Zero-point isotope shift between ²⁷Al¹²¹Sb and ²⁷Al¹²³Sb

The ³Π state of ²⁷Al¹²¹Sb, not rotating and with electron spin ignored, is modelled in cm⁻¹ on the whole line by

H = −1.49786 d²/dx² + V, V = 16580y² + 600y³ + 600y⁴ − 300y⁵, y = 1 − e⁻ˣ < 1.

Here x = 1.4(r − 2.541) for a bond length r in Å, and the reduced mass 22.05878 u gives the kinetic coefficient K = 1.49786. V was fitted to CCSD(T)/def2-TZVPP energies from 2.28 to 2.92 Å (rms error 3 cm⁻¹ about its unrounded minimum) and made to keep a single well outside that range; the rounded numbers define H.

For ²⁷Al¹²³Sb (reduced mass 22.12448 u) V is the same and K = 1.493412. With E(K) the lowest eigenvalue, bound Δ = E(1.49786) − E(1.493412), and the rms spread of r in ²⁷Al¹²¹Sb. All claims are about this model, not about experiment.

Bounds, including derived ones and any figure marked "at least", are rounded outwards (lower ones down, upper ones up). Percentages of Δ come from the printed bounds, and ⟨V⟩ is the printed upper bound less the kinetic energy.

Sturm's theorem gives V ≥ 16466(y + 0.00013)² − 0.038, a Morse curve, so at each K used below

E(K) ≥ 1.00013√(16466K) − K/4 − 0.038.

This is 156.654 for ²⁷Al¹²¹Sb and 156.422 for ²⁷Al¹²³Sb. The state exp(−px − be⁻ˣ) has kinetic energy Kp/2. For ²⁷Al¹²¹Sb, p = 104.83 and b = 105.3 give 78.510332 and ⟨V⟩ ≈ 78.758112, so E ≤ 157.268444, with energy variance 0.2313. For ²⁷Al¹²³Sb, p = 104.93 and b = 105.4 give 78.351861 and ⟨V⟩ ≈ 78.683360, so E ≤ 157.035221, with energy variance 0.2132. From V ≥ 16400y², the next levels are at least 466.8 and 466.1. Temple's inequality subtracts 0.2313/309.53 and 0.2132/309.06, leaving the lower bounds 157.267696 and 157.034530.

Subtracting gives −0.4 ≤ Δ ≤ 0.9 with the Morse bound, which does not even fix the sign. But H is linear in K, so E(K) is concave, and the slope Δ/0.004448 lies between those of chords reaching a distance h further out on either side, to fictitious masses. Errors in E are then multiplied by 0.004448/h, while curvature costs more as h grows. With h = 0.2, the Morse formula gives E(1.69786) ≥ 166.762 and E(1.293412) ≥ 145.593, so

(166.762 − 157.268444)/0.2 ≤ Δ/0.004448 ≤ (157.035221 − 145.593)/0.2, or 0.211 ≤ Δ ≤ 0.255.

The table repeats this with three grades of bound on E, each also calculated at the fictitious masses. The last multiplies the trial state by a sextic in y (5 ms per mass), which gives [157.2681837, 157.2681838] and [157.0349776, 157.0349777] for the two real ones.

Δ from | Morse | Temple | Temple, 7 functions
subtraction | [−0.4, 0.9] | [0.2324, 0.2340] | [0.2332060, 0.2332062]
h = 0.7 | [0.205, 0.273] | [0.210, 0.271] | [0.210, 0.271]
h = 0.2 | [0.211, 0.255] | [0.225, 0.242] | [0.225, 0.242]
h = 0.06 | [0.184, 0.281] | [0.2306, 0.2359] | [0.2307, 0.2358]
h = 0.01 | [−0.05, 0.51] | [0.2322, 0.2341] | [0.2326, 0.2338]
h = 0.003 | [−0.7, 1.2] | [0.2318, 0.2346] | [0.23291, 0.23350]

With the Morse bound, chords at h = 0.2 narrow the width from 557% of Δ to 19%. With Temple's, subtraction (0.69% of Δ) beats the best chords (0.81%, at h = 0.01). With 7 functions, subtraction (8.6×10⁻⁵% of Δ) beats the best chords (0.25%, at h = 0.003). The table's best ends give 0.2332060 ≤ Δ ≤ 0.2332062 cm⁻¹. The harmonic rule √16580·(√1.49786 − √1.493412) = 0.234161 is too high by at least 0.00095; less the Morse term 0.004448/4 it is 0.233049, too low by at least 0.00015.

The slope dE/dK is ⟨−d²/dx²⟩. Chords to K = 1.49786 ± 0.001, with 11 functions, put it between 52.381 and 52.4, so Heisenberg's inequality gives Var x ≥ 1/(4·52.4). In the other direction, the sum rule Σₙ(Eₙ − E₀)|x₀ₙ|² = 1.49786 gives Var x ≤ 1.49786/(E₁ − E₀). From V ≥ 16500(y + 0.0006)² − 1, E₂ ≥ 776, and Lehmann's method with 10 functions proves E₁ − E₀ ≥ 312.498. Dividing by the scale 1.4 Å⁻¹, the rms spread of r in ²⁷Al¹²¹Sb lies in [4.933, 4.946] pm. A grid solution has 4.940 pm, with 0.45% of the sum rule beyond n = 1 (both uncertified). The harmonic value 4.92412 pm is too low by at least 0.0088 pm.

Gaps and ratios use the printed bounds unless stated. Intermediate decimals and uncertified values are each rounded from full precision.